A ground-state bootstrap for a spin-½ chain with XXZ, ZXX, XYY, YYX and YY terms

Each site n ∈ ℤ has a spin ½, with Pauli matrices Xₙ, Yₙ, Zₙ, and

H = Σₙ [−XₙXₙ₊₁Zₙ₊₂ − ZₙXₙ₊₁Xₙ₊₂ + 0.5 (XₙYₙ₊₁Yₙ₊₂ + YₙYₙ₊₁Xₙ₊₂) − 0.25 YₙYₙ₊₁].

Without a trial state, bound ⟨ZₙXₙ₊₁⟩ and the energy per site, e, in every translation-invariant ground state.

Bounds are rounded outwards (lower ones down, upper ones up). Widths and percentages come from the printed bounds.

A ground state is stationary and no local operator A can lower its energy, so ⟨[H, A]⟩ = 0 and ⟨A†[H, A]⟩ ≥ 0. Here

[H, Xₙ] = 2i(0.25Yₙ₋₁Zₙ + 0.25ZₙYₙ₊₁ − Xₙ₋₂Xₙ₋₁Yₙ − 0.5Xₙ₋₂Yₙ₋₁Zₙ − 0.5Xₙ₋₁ZₙYₙ₊₁ − 0.5Yₙ₋₁ZₙXₙ₊₁ − YₙXₙ₊₁Xₙ₊₂ − 0.5ZₙYₙ₊₁Xₙ₊₂),
[H, Yₙ] = 2i(Xₙ₋₂Xₙ₋₁Xₙ + 0.5Yₙ₋₂Yₙ₋₁Zₙ − Zₙ₋₂Xₙ₋₁Zₙ − Xₙ₋₁ZₙZₙ₊₁ − Zₙ₋₁ZₙXₙ₊₁ + XₙXₙ₊₁Xₙ₊₂ − ZₙXₙ₊₁Zₙ₊₂ + 0.5ZₙYₙ₊₁Yₙ₊₂),
[H, Zₙ] = 2i(−0.25Yₙ₋₁Xₙ − 0.25XₙYₙ₊₁ + 0.5Xₙ₋₂Yₙ₋₁Xₙ − 0.5Yₙ₋₂Yₙ₋₁Yₙ + Zₙ₋₂Xₙ₋₁Yₙ + 0.5Xₙ₋₁XₙYₙ₊₁ + Xₙ₋₁YₙZₙ₊₁ + 0.5Yₙ₋₁XₙXₙ₊₁ + Zₙ₋₁YₙXₙ₊₁ + 0.5XₙYₙ₊₁Xₙ₊₂ + YₙXₙ₊₁Zₙ₊₂ − 0.5YₙYₙ₊₁Yₙ₊₂).

A semidefinite program over locally translation-invariant density matrices on four spins gives only ⟨ZₙXₙ₊₁⟩ ≥ −0.708. Each line adds one equation, or the real part of one inequality, rescaled and with its strings translated to the origin. It was picked for its gain and brevity, from up to 12 violated ones tried at that step. Its value at the previous optimum and the program's new bound follow. Any last steps that gained almost nothing are left out.
- A = Y₁X₂: ⟨Z₁ − 2Z₁X₂ − 4Z₁Z₂ + 4X₁X₃ − 2X₁Z₃ − 4Z₁Z₃ + Y₁Z₂Y₃ + 4X₁X₂X₃X₄ − 4Y₁Y₂X₃X₄ + 2Y₁Y₂Z₃X₄ − 2Y₁Z₂Y₃X₄ − 4Z₁X₂Z₃X₄⟩ = 0 (was −2.59), and now ⟨ZₙXₙ₊₁⟩ ≥ −0.696.
- A = Z₁Y₂: ⟨X₁ − 2X₁X₂ + 4Z₁X₂ − 2X₁X₃ + 2Y₁Y₃ + Y₁X₂Y₃ − 2X₁Y₂X₃Y₄ + 2Y₁Y₂Y₃Y₄ − 4Z₁X₂X₃X₄ − 4Z₁X₂Y₃Y₄ + 4Z₁Z₂X₃Z₄ − 2Z₁Z₂Y₃Y₄⟩ = 0 (was −4.81), and now ⟨ZₙXₙ₊₁⟩ ≥ −0.669.
- A = Z₁ + Z₁X₂: ⟨4Z₁X₂ + 4X₁Z₃ + 6X₁X₂Z₃ − 4X₁Y₂Y₃ − 5Y₁Y₂X₃ + 10Z₁X₂X₃ − 2X₁Y₂Y₃X₄ − 2Y₁Y₂X₃X₄ + 4Z₁X₂X₃X₄⟩ ≥ 0 (was −3.28), and now ⟨ZₙXₙ₊₁⟩ ≥ −0.662.

Starting afresh from ⟨ZₙXₙ₊₁⟩ ≤ 0.708:
- A = Y₁X₂: ⟨Z₁ − 2Z₁X₂ − 4Z₁Z₂ + 4X₁X₃ − 2X₁Z₃ − 4Z₁Z₃ + Y₁Z₂Y₃ + 4X₁X₂X₃X₄ − 4Y₁Y₂X₃X₄ + 2Y₁Y₂Z₃X₄ − 2Y₁Z₂Y₃X₄ − 4Z₁X₂Z₃X₄⟩ = 0 (was −5.41), and now ⟨ZₙXₙ₊₁⟩ ≤ 0.647.
- A = X₂ + X₁X₂: ⟨4X₁Z₃ + 6X₁X₂Z₃ − 3X₁Y₂Y₃ − 4Y₁Y₂X₃ + 6Z₁X₂X₃ − 2X₁Y₂Y₃X₄ + 4X₁Z₂X₃X₄⟩ ≥ 0 (was −3.58), and now ⟨ZₙXₙ₊₁⟩ ≤ 0.621.
- A = Y₁Z₂: ⟨X₁ − 2X₁X₂ + 4X₁Z₂ − 2X₁X₃ + 2Y₁Y₃ + Y₁X₂Y₃ − 4X₁X₂X₃Z₄ − 2Y₁X₂Y₃X₄ − 4Y₁Y₂X₃Z₄ + 2Y₁Y₂Y₃Y₄ − 2Y₁Y₂Z₃Z₄ + 4Z₁X₂Z₃Z₄⟩ = 0 (was 1.21), and now ⟨ZₙXₙ₊₁⟩ ≤ 0.618.

Starting afresh from e ≤ 1.585:
- A = 3X₁Y₂ − iX₁Z₂: ⟨12X₁Z₂ + 4Y₁Y₂ + 12Z₁X₂ + 12X₁Z₃ + 78X₁X₂Z₃ − 30X₁Y₂Y₃ − 7Y₁Y₂X₃ + 38Z₁X₂X₃ + 12X₁X₂Z₃X₄ − 6X₁Y₂Y₃X₄⟩ ≥ 0 (was −95.98), and now e ≤ 0.620.
- A = Z₁X₂: ⟨Y₁Y₂ + 2X₁X₂Z₃ − X₁Y₂Y₃ − 3Y₁Y₂X₃ + 6Z₁X₂X₃⟩ ≥ 0 (was −4.78), and now e ≤ 0.279.
- A = X₁Y₂ + 3iX₁Z₂: ⟨12X₁Z₂ − 16Y₁Y₂ + 12Z₁X₂ + 12X₁Z₃ − 62X₁X₂Z₃ + 30X₁Y₂Y₃ + 13Y₁Y₂X₃ − 22Z₁X₂X₃ + 12X₁X₂Z₃X₄ − 6X₁Y₂Y₃X₄⟩ ≤ 0 (was 41.27), and now e ≤ 0.065.

The state may be averaged over complex conjugation and over the Pauli strings that commute with H, which settles many equations. With the remaining ones that fit the window (for single strings A within it), and the inequalities of all A on k adjacent spins, the bounds are as follows. Widths are those of e, relative to the estimate |e| ≈ 1.4871 from the trial state below.

spins | k | equations | ⟨ZₙXₙ₊₁⟩ | e | width / |e| | time
3 | 1 | 1 | −0.708 to 0.702 | −2.445 to 0.041 | 167% | 0.08 s
4 | 2 | 5 | −0.642 to 0.574 | −1.694 to −0.082 | 108% | 0.2 s
5 | 3 | 22 | −0.544 to 0.444 | −1.5829 to −0.462 | 75% | 2 s
6 | 3 | 92 | −0.482 to 0.416 | −1.572 to −0.473 | 74% | 22 s

A matrix-product state of bond dimension 32 has ⟨ZₙXₙ₊₁⟩ = −0.4145 and proves e ≤ −1.4871. On five spins:

conditions | ⟨ZₙXₙ₊₁⟩
equations only | −0.632 to 0.577
equations, k = 1 | −0.617 to 0.576
equations, k = 2 | −0.593 to 0.531
equations, k = 3 | −0.544 to 0.444
e ≤ −1.4871 only | −0.533 to −0.096
equations, k = 3, e ≤ −1.4871 | −0.486 to −0.189

The interval from commutators, of width 0.988, is 2.3 times wider than the one from the trial energy, of width 0.437. On five spins positivity alone gives e ≥ −1.5869, and commutators raise that to −1.5829, closing about 4% of its gap to −1.4871. Without a trial state, the best bounds are −0.482 ≤ ⟨ZₙXₙ₊₁⟩ ≤ 0.416 and −1.572 ≤ e ≤ −0.473. They come from the first table's row for six spins. The programs' certificates are not printed.